How much charge puts LiHe⁴⁺'s 1sσ level at −7.03125?

An electron in ℝ³ has H = −½Δ − λ(3/r_A + 2/r_B) in atomic units, with A and B fixed 0.4 apart. 1sσ is the lowest level with axial angular momentum 0. We enclose the coupling λ at which its energy is −7.03125.

Bounds are rounded outwards (lower ones down, upper ones up), and the denominator ⟨P·WP⟩ is rounded down. Gaps come from the printed bounds.

Put ξ = (r_A+r_B)/0.4, η = (r_B−r_A)/0.4 and ψ = e^(−0.75ξ)P(ξ,η). Times 2r_Ar_B, the equation becomes LP = λWP, with W = 2ξ + 0.4η ≥ 1.6 and
LP = −(ξ²−1)(P_ξξ − 1.5P_ξ) − 2ξ(P_ξ − 0.75P) − (1−η²)(P_ηη − 0.5625P) + 2ηP_η.
L is symmetric for the weight e^(−1.5ξ), under which ξ and η are independent, with ⟨ξ⟩ = 5/3, ⟨ξ²⟩ = 29/9, ⟨ξ³⟩ = 67/9, ⟨ξ⁴⟩ = 563/27, ⟨η²⟩ = 1/3, ⟨η⁴⟩ = 1/5, ⟨η⁶⟩ = 1/7 and ⟨η⁸⟩ = 1/9.

λ is the lowest eigenvalue of this problem, and Temple's bound needs a floor ρ under the second. The values of 1/λ are the eigenvalues of the attraction relative to −½Δ + 7.03125. For one charge Z they are (4/15)Z times 1 (once), 1/2, 1/3, …, from hydrogen's levels at m = 0. By Weyl's inequality, the sum's second is at most A's second plus B's first. So 1/λ₂ ≤ (4/5)(1/2) + (8/15)(1), and ρ = 15/14 will do. Adding the two top ones already gives λ ≥ 3/4.

L acts as
L(1) = 0.5625 + 1.5ξ − 0.5625η²,
L(η) = 2.5625η + 1.5ξη − 0.5625η³,
L(η²) = −2 + 6.5625η² + 1.5ξη² − 0.5625η⁴,
L(ξ) = −1.5 − 1.4375ξ + 3ξ² − 0.5625ξη²,
so P = 24 + ξ + 5η + 3η² has LP = 6 + 34.5625ξ + 12.8125η + 3ξ² + 7.5ξη + 6.1875η² + 3.9375ξη² − 2.8125η³ − 1.6875η⁴ and WP = 48ξ + 9.6η + 2ξ² + 10.4ξη + 2η² + 6ξη² + 1.2η³.
Then ⟨P·LP⟩/⟨P·WP⟩ ≈ 2122.778/2487.511, the mean, is between 0.85337 and 0.85338, so λ ≤ 0.85338. The residual f = LP − 0.85WP is
6 − 6.2375ξ + 4.6525η + 1.3ξ² − 1.34ξη + 4.4875η² − 1.1625ξη² − 3.8325η³ − 1.6875η⁴.
Averaged over η, f² is about 54.262 − 97.578ξ + 63.221ξ² − 17.225ξ³ + 1.6900ξ⁴, and its exact coefficients give ⟨f²⟩ ≤ 2.36. The variance is at most ⟨f²/W⟩/⟨P·WP⟩, and W ≥ 1.6 puts that under 2.36/(1.6×2487.511) ≤ 0.000593. Temple's bound, mean − variance/(ρ − mean), is λ ≥ 0.85337 − 0.000593/(15/14 − 0.85338) ≥ 0.8506.

Goerisch's device recovers what W ≥ 1.6 wastes: for any polynomial w, ⟨f²/W⟩ ≤ 2⟨fw⟩ − ⟨Ww²⟩ + ⟨(f−Ww)²⟩/1.6. From 1.48 at w = 0, the best w of degrees (0,1) in ξ and η gives 1.46 (λ ≥ 0.85067), (1,2) gives 1.25 (λ ≥ 0.85106), (1,4) gives 1.15 (λ ≥ 0.85124), (2,6) gives 0.791 (λ ≥ 0.85191) and (4,8) gives 0.674 (λ ≥ 0.85212).

At w = 0, dropping any term but the 24 from 24 + ξ + 5η + 3η² leaves [0.820, 0.860] without 5η, [0.822, 0.856] without 3η² and [0.838, 0.855] without ξ.

Lehmann's method maximizes Temple's bound over all P of given degrees in ξ and η, still with ρ = 15/14. The small w has the same degrees as P, and the large w, which the gap refers to, one more in ξ and two more in η. Each row raises whichever degree turns out to help more.
degrees | λ ≥ (small w) | λ ≥ (large w) | λ ≤ | gap/λ | time
(0,0) | 0.788 | 0.820 | 0.863 | 5.0% | 2 ms
(0,1) | 0.814 | 0.832 | 0.857 | 2.9% | 3 ms
(0,2) | 0.8414 | 0.8469 | 0.8546 | 0.90% | 4 ms
(1,2) | 0.85162 | 0.85233 | 0.85333 | 0.12% | 10 ms
(2,2) | 0.85267 | 0.85293 | 0.85327 | 0.040% | 20 ms
(2,3) | 0.85300 | 0.85310 | 0.85326 | 0.019% | 40 ms
(3,3) | 0.853183 | 0.853211 | 0.853252 | 0.0048% | 60 ms
(4,3) | 0.853219 | 0.853232 | 0.853251 | 0.0022% | 0.1 s
(4,4) | 0.8532379 | 0.8532426 | 0.8532504 | 0.00091% | 0.2 s

By scaling, charges 3 and 2 at the distance 0.4λ have the energy (−7.03125)/λ². By the virial theorem, distance times energy falls as they part, so LiHe⁴⁺ at 0.4 has 1sσ below (−7.03125)/0.853251 ≤ −8.240.